Intermediate Hamiltonians for the field of an exponential charge

In the continuum in three dimensions, H = −½∇² + V(r) in atomic units, with V(r) = −1/r + (1/r + 0.25)e^(−0.5r). Bound the lowest level E with ℓ = 0 and with ℓ = 1, by splitting off a solvable Coulomb Hamiltonian H₀ and projecting the rest on N functions. Errors, in brackets, are relative to the binding energy.

Bounds are rounded outwards (lower ones down, upper ones up), and the Sturmians' κ and Z in the safe direction. Errors come from the printed numbers.

Write H = H₀ + W with W > 0. By Cauchy–Schwarz, W ≥ Σ|i⟩(B⁻¹)ᵢⱼ⟨j| for any N functions, where Bᵢⱼ = ⟨i|1/W|j⟩. Bazley takes H₀'s lowest eigenstates, so the levels are bounded below by those of an N×N matrix, but capped at the first level of H₀ that is left out. Ritz's upper bound uses ⟨i|W|j⟩ in place of B⁻¹. Integrals and eigenvalues are enclosed in interval arithmetic, and errors are measured from the middle of a validated node count's interval. The tables give that matrix's lowest eigenvalue, the cap, and the resulting bounds.

For ℓ = 0, −0.129973293 < E < −0.129973292, and the next level is between −0.06192 and −0.06191. The base potential −1.05/r leaves W = 0.05/r + (1/r + 0.25)e^(−0.5r). H₀'s levels begin −0.55125, −441/3200 and −49/800, and its first two reduced radial functions are r e^(−21r/20) and (1 − 21r/40)r e^(−21r/40). In the first, ⟨1/W⟩ ≈ 2.433227, whose inverse 0.410977 replaces ⟨W⟩ = 1527729/1757600 ≈ 0.869213. For N = 2, with normalized functions, B ≈ [[2.43323, −2.23271], [−2.23271, 41.6983]] and B⁻¹ ≈ [[0.432212, 0.0231425], [0.0231425, 0.0252209]].
N | matrix's lowest | cap | lower | Ritz | lower, next level
1 | −0.1403 | −441/3200 | −0.141 (8.5%) | 0.318 (345%) | −0.1379 (123%)
2 | −0.13918 | −49/800 | −0.1392 (7.1%) | −0.1271 (2.2%) | −0.0925 (49%)
3 | −0.13892 | −441/12800 | −0.1390 (6.9%) | −0.1271 (2.2%) | −0.0828 (34%)
4 | −0.13881 | −0.02205 | −0.1389 (6.9%) | −0.1272 (2.1%) | −0.0796 (29%)
6 | −0.13872 | −9/800 | −0.1388 (6.8%) | −0.1272 (2.1%) | −0.0774 (25%)

The deeper base −3.5/r, tuned for N = 6, has the levels −49/8, −49/32 and −49/72. In its lowest state, ⟨1/W⟩ ≈ 0.127603, whose inverse 7.83681 replaces ⟨W⟩ = 162029/13500 ≈ 12.0021. For N = 2, with normalized functions, B ≈ [[0.1276030, −0.05075581], [−0.05075581, 0.5606256]] and B⁻¹ ≈ [[8.12956, 0.736004], [0.736004, 1.85036]].
N | matrix's lowest | cap | lower | Ritz | lower, next level
1 | 1.712 | −49/32 | −1.54 (1080%) | 5.88 (4620%) | −1.54 (2390%)
2 | 0.0430 | −49/72 | −0.681 (424%) | 0.154 (218%) | −0.681 (1000%)
3 | −0.1160 | −49/128 | −0.383 (195%) | −0.102 (22%) | −0.383 (519%)
4 | −0.130619 | −0.245 | −0.245 (89%) | −0.1288 (0.90%) | −0.245 (296%)
6 | −0.130866 | −1/8 | −0.13087 (0.69%) | −0.12941 (0.43%) | −0.1250 (102%)
The cap sets the lower bound on E at N = 1, 2, 3 and 4.

Bound Coulomb states are not complete, but the Sturmians Sₙ, which are r e^(−κr) times Laguerre polynomials orthonormal in the weight 1/r, are. With a base −Z/r, they make H₀ + ½κ² diagonal, with entries κ(n + 1) − Z for n = 0, 1, …. Projecting W on Sₙ/r then proves E ≥ −½κ² if that diagonal plus B⁻¹ is positive, and no omitted entry is negative. Any Z ≥ 1 keeps W positive, and Z is taken about as large as the omitted entries allow. The Ritz column uses its own κ, at which −½κ² is its result. For N = 1, κ = 0.525 and Z = 1.05 give the entries −0.525 and 0, and B⁻¹ ≈ 0.554379 lifts the first to 0.029. For N = 2, κ = 0.50999 and Z = 1.52 give the entries −1.01001, −0.50002 and 0.00997. Then B ≈ [[0.93357493, −0.21044176], [−0.21044176, 1.2160823]], and the sum [[0.104621, 0.192886], [0.192886, 0.355671]] has determinant 5.6×10⁻⁶.
N | κ | Z | lower | Sturmian Ritz | time
1 | 0.525 | 1.05 | −0.1379 (6.1%) | −0.098 (25%) | 90 ms
2 | 0.50999 | 1.52 | −0.130045 (0.055%) | −0.1288 (0.90%) | 0.2 s
3 | 0.5098527 | 2.03 | −0.1299749 (0.0012%) | −0.129891 (0.063%) | 0.4 s
4 | 0.50985003 | 2.5 | −0.12997353 (0.00018%) | −0.1299716 (0.0013%) | 0.5 s
From below, two Sturmians beat the best result with six bound states.

For ℓ = 1, −0.081183756 < E < −0.081183755, and the next level is between −0.04222 and −0.04221. With the base −1.05/r, H₀'s levels begin −441/3200, −49/800 and −441/12800, and its first two reduced radial functions are r²e^(−21r/40) and (1 − 7r/40)r²e^(−7r/20). In the first, ⟨1/W⟩ ≈ 28.00514, whose inverse 0.0357077 replaces ⟨W⟩ ≈ 0.104068. For N = 2, with normalized functions, B ≈ [[28.00514, −31.17816], [−31.17816, 198.8638]] and B⁻¹ ≈ [[0.0432582, 0.00678209], [0.00678209, 0.00609187]].
N | matrix's lowest | cap | lower | Ritz | lower, next level
1 | −0.102105 | −49/800 | −0.1022 (26%) | −0.0337 (58%) | −0.0613 (45%)
2 | −0.09569 | −441/12800 | −0.0957 (18%) | −0.0767 (5.5%) | −0.0541 (28%)
3 | −0.09352 | −0.02205 | −0.0936 (15%) | −0.0779 (4.0%) | −0.0526 (25%)
4 | −0.09254 | −49/3200 | −0.0926 (14%) | −0.0783 (3.6%) | −0.0519 (23%)
6 | −0.09168 | −441/51200 | −0.0917 (13%) | −0.0787 (3.1%) | −0.0512 (21%)

The deeper base −3.2/r, tuned for N = 6, has the levels −1.28, −128/225 and −0.32. In its lowest state, ⟨1/W⟩ ≈ 0.561767, whose inverse 1.78010 replaces ⟨W⟩ ≈ 2.32856. For N = 2, with normalized functions, B ≈ [[0.561767, −0.230621], [−0.230621, 1.59774]] and B⁻¹ ≈ [[1.89222, 0.273127], [0.273127, 0.665308]].
N | matrix's lowest | cap | lower | Ritz | lower, next level
1 | 0.5001 | −128/225 | −0.569 (601%) | 1.05 (1390%) | −0.569 (1250%)
2 | −0.02133 | −0.32 | −0.320 (294%) | 0.0140 (117%) | −0.320 (658%)
3 | −0.07731 | −0.2048 | −0.205 (153%) | −0.0745 (8.2%) | −0.205 (386%)
4 | −0.0811567 | −32/225 | −0.1423 (75%) | −0.081104 (0.098%) | −0.143 (239%)
6 | −0.08118988 | −0.08 | −0.0811899 (0.0076%) | −0.0811777 (0.0075%) | −0.0800 (90%)
The cap sets the lower bound on E at N = 1, 2, 3 and 4.

With Sturmians, the entries are κ(n + 2) − Z. For N = 1, κ = 0.40372 and Z = 1.2 give the entries −0.39256 and 0.01116, and B⁻¹ ≈ 0.3925649 lifts the first to 4.9×10⁻⁶. For N = 2, κ = 0.402979 and Z = 1.61 give the entries −0.804042, −0.401063 and 0.001916. Then B ≈ [[1.20228927, −0.221132297], [−0.221132297, 1.31291923]], and the sum [[0.054294379, 0.14456784], [0.14456784, 0.38494774]] has determinant 6.4×10⁻⁷.
N | κ | Z | lower | Sturmian Ritz | time
1 | 0.40372 | 1.2 | −0.08150 (0.39%) | −0.0722 (11%) | 80 ms
2 | 0.402979 | 1.61 | −0.081197 (0.016%) | −0.081131 (0.065%) | 0.2 s
3 | 0.4029571 | 2.01 | −0.0811873 (0.0044%) | −0.081165 (0.023%) | 0.4 s
4 | 0.4029501 | 2.4 | −0.08118440 (0.00079%) | −0.0811746 (0.011%) | 0.5 s
From below, three Sturmians beat the best result with six bound states.